Boundary terms in a cluster bound for the infinite-U Hubbard model on a chain with four-rings and four sites per cell at n = 3/8

Spin-½ electrons move on an infinite one-dimensional lattice with sites A, B, C and D in each cell, and the operators c are projected so that no site is doubly occupied. Each cell's bonds, with the far end's cell offset in brackets, are of three types:
  α: A–D
  β: B–D, C–D
  γ: A–D(1), D–A(1)
Coordination numbers are 3 for A, 1 for B and C, and 5 for D.

  H = −Σ_bonds t T_ij,

with T_ij = Σ_σ (c†_iσ c_jσ + h.c.) and n_i = n_i↑ + n_i↓. Here t = 1. There are n = 3/8 electrons per site, or 3/2 per cell, and e is the ground-state energy per site.

Take the cluster B0 C0 D0 A1 D1 D2, with sites numbered 1 to 6 in that order. Sites are named by position, so B1 is site B of cell 1. Which equalities between the means of equivalent operators raise its lower bound on e most, starting from equal weights?

Bounds are rounded outwards (lower ones down, upper ones up). Gaps and percentages come from the printed numbers.

Averaging a ground state over the lattice's symmetries keeps its energy and gives equivalent terms equal means. The equivalent sites are B ~ C. So if a cluster operator h has the same total coefficient, for each type of term, as one cell of H − μ Σ n_i, then 4e − 1.5μ = ⟨h⟩, which is at least the lowest level λ of h over all sectors of particle number and Sᶻ. Each bound has its own best μ, and a cluster's means refer to a mixture of the lowest states of h with the right density. The cluster has the bonds α 45, β 13 23, γ 34 46. Equal weights give
  h = −(T_13 + T_23 + T_34 + T_45 + T_46) − μ[(n_1 + n_2 + n_4) + (1/3)(n_3 + n_5 + n_6)],
and e ≥ −0.7668 at μ ≈ −0.12. The largest sector has 90 states. Some of the means that should agree are (uncertified)
  T_34 0.411, T_46 0.667;
  n_3 0.507, n_5 0.374, n_6 0.374.

Upper bounds come from trial states. Uncorrelated sites, filled at random, have energy 0. A Fermi sea with one fixed spin direction on each site (a net spin of 0.19 per site) gives e ≤ −0.5328. Matrix-product states of bond dimension 16, 40 and 100 give e ≤ −0.6019, −0.6104 and −0.6129. A gap is the distance from a lower bound to −0.6129, relative to the energy 0.6129 gained over the uncorrelated sites.

If operators F and G are equivalent in the lattice, a multiple of F − G may be added to h, and the best one forces ⟨F⟩ = ⟨G⟩. Below, operators are averaged over the permutations generated by (1 2). We write S_i for the spin at i and S_ij = ½ c†_i σ c_j + h.c. (σ being the Pauli matrices). For the five types of operator whose means disagree most, among simple ones on up to three orbitals, imposing just the most violated relation gives
  T_46 − T_34, with mean 0.256: e ≥ −0.7555;
  T_56 − T_35, with mean 0.214: e ≥ −0.7645;
  n_3 T_46 − n_6 T_34, with mean 0.180: e ≥ −0.7565;
  n_3 T_56 − n_6 T_35, with mean 0.173: e ≥ −0.7639;
  n_3 T_45 − n_6 T_45, with mean 0.164: e ≥ −0.7637.
Each step below makes such trials and keeps the best, reoptimizing all coefficients. An arrow is a translation, and ~ another symmetry.
step | F | G | their sites | ⟨F⟩, ⟨G⟩ before | both after | lower bound | its rise as a share of the starting gap
1 | T_46 | T_34 | A1 D2 ~ D0 A1 | 0.667, 0.411 | 0.520 | −0.7555 | 7.3%
2 | n_3 T_45 | n_6 T_45 | D0 A1 D1 ~ D2 A1 D1 | 0.352, 0.157 | 0.346 | −0.7518 | 2.4%
3 | S_6·S_35 | S_3·S_56 | D2 D0 D1 ~ D0 D1 D2 | −0.076, −0.113 | −0.091 | −0.7498 | 1.3%
4 | n_6 | n_5 | D2 → D1 | 0.507, 0.465 | 0.496 | −0.7495 | 0.2%
5 | S_5·S_34 | S_5·S_46 | D1 D0 A1 ~ D1 A1 D2 | −0.120, −0.176 | −0.145 | −0.7491 | 0.3%
6 | S_6·S_45 | S_3·S_45 | D2 A1 D1 ~ D0 A1 D1 | −0.167, −0.225 | −0.188 | −0.7483 | 0.5%
7 | n_5 | n_3 | D1 → D0 | 0.503, 0.497 | 0.499 | −0.7482 | 0.1%
8 | S_4·S_35 | S_4·S_56 | A1 D0 D1 ~ A1 D1 D2 | −0.126, −0.131 | −0.128 | −0.7481 | 0.1%

At step 3 the largest mismatch, 0.054 between n_3 T_56 and n_6 T_35, would have gained 0.0001, against 0.0020 for the one kept. Steps 2, 3, 5, 6 and 8 bring in operators that h did not contain. Rounded to three decimals, the final certificate, at μ = −0.281, adds to h
  0.272(T_46 − T_34) + 0.227(n_3 T_45 − n_6 T_45) + 0.346(S_6·S_35 − S_3·S_56) + 0.19(n_6 − n_5) + 0.232(S_5·S_34 − S_5·S_46) + 0.135(S_6·S_45 − S_3·S_45) + 0.108(n_5 − n_3) + 0.096(S_4·S_35 − S_4·S_56).
With 0, 1, 2, … electrons the lowest levels are about 0.00, −1.97, −2.571, −2.571, −2.28, −1.28, 1.12. The proved minimum gives e ≥ [−2.5712 − 0.281 × 1.5]/4 ≥ −0.7482. A separate certificate, not shown, has less rounded coefficients, and its own minimum over all particle numbers gives −0.7481.

Optimizing the weights of H's terms imposes 3 relations and gives −0.7516. Whole families add to that:
family | more relations | lower bound | share of that gap closed
+ S_k·S_ij | 5 | −0.7485 | 2.2%
+ n_k T_ij | 5 | −0.7497 | 1.4%
+ n_k S_i·S_j | 5 | −0.7510 | 0.4%
+ T_ij | 1 | −0.7513 | 0.2%
+ S_i·S_j | 2 | −0.7513 | 0.2%
+ n_i n_j | 2 | −0.7515 | 0.1%
+ n_k n_i n_j | 1 | −0.7515 | 0.1%
+ the families on up to two orbitals together | 5 | −0.7505 | 0.8%
+ the families on up to three orbitals together | 21 | −0.7475 | 3.0%
The single families' largest mismatches at the optimized weights are S_3·S_45 −0.182 against S_6·S_45 −0.230; n_3 T_56 0.235 against n_6 T_35 0.139; n_6 S_3·S_5 −0.026 against n_3 S_5·S_6 −0.076; T_56 0.477 against T_35 0.359; S_3·S_5 −0.106 against S_5·S_6 −0.161; n_3 n_5 0.240 against n_5 n_6 0.232; n_4 n_5 n_6 0.025 against n_3 n_4 n_5 0.021.
The last row took 0.2 s from a warm start, and the eight chosen relations reach 97% of its gain over their starting point.

The gap 0.1346 of the best bound splits among the terms of H by the difference of their uncertified means:
term | coefficient per site | mean in the bound | in the best trial state | part of the gap
T_ij on α bonds | −0.25 | 0.737 | 0.466 | 0.068
T_ij on β bonds | −0.5 | 0.625 | 0.573 | 0.026
T_ij on γ bonds | −0.5 | 0.502 | 0.420 | 0.041

Result: −0.7475 ≤ e ≤ −0.6129, a gap of 22%. The lower bound comes from adding the families on up to three orbitals together, by a separate certificate that is not shown. The best mean-field energy found, −0.5328, is too high by 0.0801 to 0.2147.